Randomly frozen atoms in a harmonic triangular lattice: the zero-point energy

Atoms of mass 1 (A) and 1/2 (B) on an infinite triangular lattice with A atoms on one sublattice and B atoms on the other two move in two dimensions. A spring along the unit vector d costs ½K(d·(x_i − x_j))², with K = 1 to first neighbours (3 springs per atom). Independently, with probability 1/4, each B atom is frozen in place.
Bound the quantum ground-state energy per atom, e, with ħ = 1.

Bounds and ranges are rounded outwards (lower ends down, upper ends up). Gaps come from the printed bounds.

Let ξ = 1 or 0 be the factor on a B atom's inverse mass, so that ξ_k = ⟨ξᵏ⟩ = 3/4 for every k ≥ 1. With D the force-constant matrix in mass-weighted coordinates, e = ½ tr √D per atom. This is 2.095 to 2.096 if every ξ = 1. It is jointly concave in the ξ's and, as a trace norm, jointly convex in their square roots. By Jensen's inequality, the uniform crystal with ξ = 3/4 gives e ≤ 1.887, and that with ξ = 9/16 = ⟨√ξ⟩² gives e ≥ 1.706.

At most μ₀ = 5/3 modes per atom can have ω > 0. The moments μ_k = tr Dᵏ per atom are sums over closed walks on the atoms. Staying has the matrix weight Σ K ddᵀ/m, and stepping along a spring −K ddᵀ/m. Using one B atom j times brings a factor ξ_j:
μ₁ = 2 + 8ξ₁ = 8
μ₂ = 6 + 8ξ₁ + 48ξ₂ + 8ξ₁² = 105/2
μ₃ = 18 + 36ξ₁ + 72ξ₂ + 6ξ₁² + 288ξ₃ + 144ξ₁ξ₂ = 3195/8
μ₄ = 54 + 144ξ₁ + 312ξ₂ + 58ξ₁² + 576ξ₃ + 192ξ₁ξ₂ + 8ξ₁³ + 1728ξ₄ + 1152ξ₁ξ₃ + 608ξ₂² + 32ξ₁²ξ₂ = 6543/2

Now 2e sums ω over the modes, and μ_k sums ω²ᵏ. By Hölder's inequality, e ≤ ½√(μ₀μ₁) ≤ 1.8258 and e ≥ ½√(μ₁³/μ₂) ≥ 1.5614. Polynomials that are nonnegative for ω ≥ 0 and have no odd power beyond ω, summed over the modes, do better:
(ω − 1.5)²(ω − 3)²(ω² + 9ω + 24.75) = ω⁶ − 27ω⁴ + 379.6875ω² − 820.125ω + 501.1875 ≥ 0, so 1640.25e ≤ 501.1875μ₀ + 379.6875μ₁ − 27μ₂ + μ₃, or e ≤ 1.7404.
ω(ω − 2)²(ω − 3)²(31ω³ + 310ω² + 1111ω + 1500) = 31ω⁸ − 842ω⁶ + 8623ω⁴ − 50004ω² + 54000ω ≥ 0, so 108000e ≥ 50004μ₁ − 8623μ₂ + 842μ₃ − 31μ₄, or e ≥ 1.6868.

Such polynomials with n double roots need the moments up to μ_2n, and the best roots are Gauss nodes. The moments are exact, from an expansion in the fluctuations of ξ with the listed number of terms.
n | μ_2n/μ_(2n−1) | terms | e ≥ | e ≤ | gap/upper bound | seconds from n − 1 to n
2 | 8.19 | 1230 | 1.691 | 1.740 | 2.8% | 0.007
3 | 8.77 | 6300 | 1.7180 | 1.7315 | 0.78% | 0.02
4 | 9.05 | 30198 | 1.7245 | 1.7298 | 0.31% | 0.08
5 | 9.22 | 137364 | 1.72702 | 1.72924 | 0.13% | 0.4
6 | 9.33 | 602046 | 1.72813 | 1.72908 | 0.055% | 2
7 | 9.41 | 2601090 | 1.72855 | 1.72902 | 0.027% | 11
In all, 1.72855 ≤ e ≤ 1.72902.

At other probabilities, with n = 6:
probability | μ₁ | μ₂ | e ≥ | e ≤
0.1 | 9.2 | 62.88 | 1.94840 | 1.95087
0.5 | 6 | 36 | 1.351954 | 1.352129
0.75 | 4 | 20.5 | 0.967823 | 0.967845
0.9 | 2.8 | 11.68 | 0.734242 | 0.734245